Charge transfer with five strictly correlated electrons on 9 sites of a honeycomb lattice

A finite lattice model has five electrons, at most one per site. Along two unit vectors at 60°, the sites are A (0,0), B (2,0), C (3,0), D (0,1), E (1,1), F (3,1), G (2,2), H (0,3), J (2,3):

  A   B C
   D E   F
        G
     H   J

The Coulomb pair energy 60/r is rounded to w = 60, 35, 30, 23, 20, 17, 17, 14 at squared distances r² = 1, 3, 4, 7, 9, 12, 13, 19. For 0 ≤ x ≤ 0.8 the mean occupations are ρ = A 0.2 + x, B 1 − x, C 0.4, D 0.8, E 0.9 − x, F 0.3, G 0.4, H 0.1 + x, J 0.9. A plan is a mixture of configurations (lists of occupied sites) with these means, and V(x) is the least mean repulsion of any plan.

The pair energies are
   B  C  D  E  F  G  H  J
A 30 20 60 35 17 17 20 14
B    60 35 60 35 30 23 20
C       23 35 60 35 20 23
D          60 20 23 30 17
E             30 35 35 23
F                60 23 35
G                   35 60
H                      30

Lower bounds. For a potential u on the sites, let c be the least of repulsion minus summed u over the 126 configurations. Averaging over a plan gives V(x) ≥ c + Σ u_i ρ_i(x), a line of slope u_A + u_H − u_B − u_E. Each u below is optimal at the stated x, and a configuration that attains c is in brackets.
1. At x = 0, u = (18, 64, 35, 57, 75, 14, 42, 0, 9) has c = 306 − 190 = 116 (ABDGJ) and Σuρ = 223.8 − 121x, so V ≥ 339.8 − 121x.
2. At x = 0.8, u = (17, 14, 0, 41, 37, 9, 49, 14, 23) has c = 306 − 144 = 162 (ABDGJ) and Σuρ = 127.9 − 20x, so V ≥ 289.9 − 20x.
3. Lines 1 and 2 cross at x ≈ 0.49, where u = (14, 30, 13, 55, 59, 14, 38, 0, 6) has c = 306 − 143 = 163 (ABDGJ) and Σuρ = 159.9 − 75x, so V ≥ 322.9 − 75x.
4. Lines 1 and 3 cross at x ≈ 0.37, where u = (14, 52, 27, 55, 67, 14, 38, 0, 6) has c = 306 − 165 = 141 (ABDGJ) and Σuρ = 194.7 − 105x, so V ≥ 335.7 − 105x.
5. Lines 2 and 3 cross at x = 0.6, where u = (16, 20, 0, 57, 55, 7, 42, 13, 16) has c = 303 − 148 = 155 (ABDGH) and Σuρ = 152.9 − 46x, so V ≥ 307.9 − 46x.
6. Lines 1 and 4 cross at x ≈ 0.26, where u = (14, 56, 27, 55, 71, 10, 38, 0, 6) has c = 306 − 169 = 137 (ABDGJ) and Σuρ = 201.1 − 113x, so V ≥ 338.1 − 113x.
7. Lines 3 and 4 cross at x ≈ 0.43, where u = (14, 38, 13, 55, 67, 14, 38, 0, 6) has c = 306 − 151 = 155 (ABDGJ) and Σuρ = 175.1 − 91x, so V ≥ 330.1 − 91x.
8. Lines 3 and 5 cross at x ≈ 0.52, where u = (11, 15, 0, 52, 50, 7, 37, 3, 11) has c = 306 − 126 = 180 (ABDGJ) and Σuρ = 130.9 − 51x, so V ≥ 310.9 − 51x.
9. Lines 2 and 5 cross at x ≈ 0.69, where u = (16, 18, 0, 57, 53, 9, 44, 13, 18) has c = 306 − 153 = 153 (ABDGJ) and Σuρ = 152.3 − 42x, so V ≥ 305.3 − 42x.
10. Lines 1 and 6 cross at x ≈ 0.21, where u = (16, 60, 31, 55, 73, 12, 40, 0, 8) has c = 306 − 179 = 127 (ABDGJ) and Σuρ = 212.1 − 117x, so V ≥ 339.1 − 117x.
11. Lines 1 and 10 cross at x ≈ 0.18, where u = (17, 62, 33, 56, 74, 13, 41, 0, 8) has c = 306 − 184 = 122 (ABDGJ) and Σuρ = 217.5 − 119x, so V ≥ 339.5 − 119x.

Upper bounds. At both ends, and wherever the highest line changes, a plan attains it:
x = 0: 0.3 BCDEJ + 0.3 BDEFJ + 0.2 ABEGJ + 0.1 BCDGH + 0.1 BDEGJ costs 0.3·356 + 0.3·335 + 0.2·324 + 0.1·314 + 0.1·363 = 339.8.
Lines 1 and 11, x = 0.3/2 = 0.15: 0.3 BDEFJ + 0.25 BCDHJ + 0.2 ABEGJ + 0.1 ACDEG + 0.1 BDEGJ + 0.05 ACDEJ costs 0.3·335 + 0.25·281 + 0.2·324 + 0.1·343 + 0.1·363 + 0.05·310 = 321.65.
Lines 11 and 10, x = 0.4/2 = 0.2: 0.3 BDEFJ + 0.2 BCDHJ + 0.1 ABDGJ + 0.1 ABEGJ + 0.1 ACDEJ + 0.1 ACEGH + 0.1 BDEGJ costs 0.3·335 + 0.2·281 + 0.1·306 + 0.1·324 + 0.1·310 + 0.1·287 + 0.1·363 = 315.7.
Lines 10 and 6, x = 1/4 = 0.25: 0.3 BDEFJ + 0.2 ABDGJ + 0.15 BCDHJ + 0.1 ACEGH + 0.1 ACEHJ + 0.1 BDEGJ + 0.05 ACDEJ costs 0.3·335 + 0.2·306 + 0.15·281 + 0.1·287 + 0.1·255 + 0.1·363 + 0.05·310 = 309.85.
Lines 6 and 4, x = 2.4/8 = 0.3: 0.3 ABDGJ + 0.3 BDEFJ + 0.1 ACEGH + 0.1 ACEHJ + 0.1 BCDHJ + 0.1 CDEHJ costs 0.3·306 + 0.3·335 + 0.1·287 + 0.1·255 + 0.1·281 + 0.1·296 = 304.2.
Lines 4 and 7, x = 5.6/14 = 0.4: 0.3 ABDGJ + 0.2 BDFHJ + 0.1 ACDEJ + 0.1 ACEGH + 0.1 ACEHJ + 0.1 BDEFJ + 0.1 CDEHJ costs 0.3·306 + 0.2·268 + 0.1·310 + 0.1·287 + 0.1·255 + 0.1·335 + 0.1·296 = 293.7.
Lines 7 and 3, x = 7.2/16 = 0.45: 0.3 ABDGJ + 0.25 BDFHJ + 0.1 ACDEJ + 0.1 ACEGH + 0.1 ACEHJ + 0.1 CDEHJ + 0.05 ADEFJ costs 0.3·306 + 0.25·268 + 0.1·310 + 0.1·287 + 0.1·255 + 0.1·296 + 0.05·311 = 289.15.
Lines 3 and 8, x = 12/24 = 0.5: 0.3 ABDGJ + 0.2 ACEHJ + 0.2 BDFHJ + 0.1 ACDGH + 0.1 ADEFJ + 0.1 CDEHJ costs 0.3·306 + 0.2·255 + 0.2·268 + 0.1·283 + 0.1·311 + 0.1·296 = 285.4.
Lines 8 and 5, x = 3/5 = 0.6: 0.3 ABDGJ + 0.2 ACDHJ + 0.1 ACDGH + 0.1 ACEHJ + 0.1 AEFHJ + 0.1 BDFHJ + 0.1 DEFHJ costs 0.3·306 + 0.2·257 + 0.1·283 + 0.1·255 + 0.1·262 + 0.1·268 + 0.1·303 = 280.3.
Lines 5 and 9, x = 2.6/4 = 0.65: 0.3 ACDHJ + 0.25 ABDGJ + 0.2 AEFHJ + 0.1 ACDGH + 0.05 BDFHJ + 0.05 BDGHJ + 0.05 DEFHJ costs 0.3·257 + 0.25·306 + 0.2·262 + 0.1·283 + 0.05·268 + 0.05·303 + 0.05·303 = 278.
Lines 9 and 2, x = 15.4/22 = 0.7: 0.3 ACDHJ + 0.2 ABDGJ + 0.2 AEFHJ + 0.1 ACDGH + 0.1 ADFHJ + 0.1 BDGHJ costs 0.3·257 + 0.2·306 + 0.2·262 + 0.1·283 + 0.1·266 + 0.1·303 = 275.9.
x = 0.8: 0.3 ACDHJ + 0.2 ADFHJ + 0.1 ABDGJ + 0.1 ABGHJ + 0.1 ACDGH + 0.1 ADGHJ + 0.1 AEFHJ costs 0.3·257 + 0.2·266 + 0.1·306 + 0.1·279 + 0.1·283 + 0.1·306 + 0.1·262 = 273.9.
Mixing neighbouring plans attains it in between, so V is exact throughout. Its greatest sag below its end-to-end chord is 13.58, and relative to that the largest gap was 43% with 2 lines, 18% with 3 or 4, 3.0% with 5 to 7, 1.2% with 8, 1.1% with 9 and 0.37% with 10.

At a kink two potentials are optimal, so their difference stops a combination of counts n from fluctuating:
x | slope | in every optimal plan
0.15 | −121 → −119 | n(H) − n(BC) = −1
0.2 | −119 → −117 | n(HJ) − n(BC) = 0
0.25 | −117 → −113 | n(DH) − n(BC) = 0
0.3 | −113 → −105 | n(F) − n(BE) = −1
0.4 | −105 → −91 | n(BC) = 1
0.45 | −91 → −75 | n(BE) = 1
0.5 | −75 → −51 | 4n(J) + 3n(H) + n(G) − 2n(F) − 3n(E) − 5n(C) − 6n(B) = −1, and also n(ADHJ) = 3
0.6 | −51 → −46 | n(H) − n(CF) = 0
0.65 | −46 → −42 | n(FGJ) − n(BE) = 1
0.7 | −42 → −20 | 21n(GJ) + 17n(AH) + 16n(CF) + 12n(B) = 71, and also n(DE) = 1
For any bias b between −75 and −51, V(x) − bx is least at x = 0.5.